Inner projections for two particles in a three-dimensional trap, with softened dipolar repulsion

Two particles in ℝ³ have H = ½(p₁² + p₂² + r₁² + r₂²) + V in oscillator units, with V = 5/(8 + r³) at distance r. E is the lowest level with relative angular momentum 0 (as for bosons) and an unexcited centre of mass.

Bounds are rounded outwards (lower ones down, upper ones up). Gaps come from the printed numbers.

Write the state as f(r) times the free exp(−r²/4). On f, H = 3 + K + V, and means ⟨…⟩ have the weight r² exp(−r²/2). Here Krᵏ = k rᵏ − k(k + 1) rᵏ⁻², so Kr² = −6 + 2r² and Kr³ = −12r + 3r³. Its levels are 0, 2, 4, … ⟨Krᵏ⟩ = 0 and ⟨r⟩ = μ = 2√(2/π) ≈ 1.595769 give ⟨r²⟩ = 3, ⟨r³⟩ = 4μ, ⟨r⁴⟩ = 15, ⟨r⁵⟩ = 24μ, ⟨r⁶⟩ = 105, ⟨r⁷⟩ = 192μ, ⟨r⁸⟩ = 945 and ⟨r⁹⟩ = 1920μ.

Schwarz's inequality gives V ≥ |g⟩⟨g|/⟨g²/V⟩ for any g. Choosing g = (K − ε)f makes this weaker repulsion solvable: it lifts as many of K's levels above ε as the quadratic form G = ⟨fg⟩ + ⟨g²/V⟩ has negative directions. Try f = 1, with Kf = 0 and 1/V = (8 + r³)/5:
⟨(8 + r³)f²⟩ = ⟨8 + r³⟩ = 8 + 4μ.
So G ≈ 2.8766ε² − ε, negative from 0 to 0.348. Hence E − 3 ≥ 0.347.

At ε = 0.404, one level must be lifted:
f = 1 + 0.049r² − 0.0056r³
g = −0.698 + 0.0672r + 0.078204r² − 0.0145376r³
⟨fg⟩ ≈ ⟨−0.698 + 0.0672r + 0.044002r² − 0.007336r³ + 0.003455676r⁴ − 0.001150285r⁵ + 0.00008141056r⁶⟩ ≈ −0.489255
⟨g²/V⟩ ≈ ⟨0.7795264 − 0.1500979r − 0.1674511r² + 0.146729r³ − 0.01210302r⁴ − 0.02456946r⁵ + 0.006499168r⁶ + 0.0008324024r⁷ − 0.0004547594r⁸ + 0.00004226836r⁹⟩ ≈ 0.488924.
G ≈ −0.000331 < 0, so E − 3 ≥ 0.404. Bazley's projection on 1, 2, 4, 8 and 16 of K's eigenfunctions gives 0.347, 0.3981, 0.404473, 0.404534 and 0.40456651.

Building f from the first n of 1, r², r³, …, with Rayleigh–Ritz in the same, encloses E − 3. Gaps are relative to V's shift of this level, about 0.405.
n | lower | upper | gap | time
2 | 0.3981 | 0.4049 | 1.7% | 9 ms
3 | 0.40429 | 0.40458 | 0.072% | 10 ms
4 | 0.40429 | 0.40458 | 0.072% | 10 ms
6 | 0.4045597 | 0.4045669 | 0.0018% | 30 ms
8 | 0.4045642 | 0.4045668 | 0.00064% | 30 ms
12 | 0.404566733 | 0.404566757 | 5.9×10⁻⁶% | 70 ms
So 3.404566733 ≤ E ≤ 3.404566757.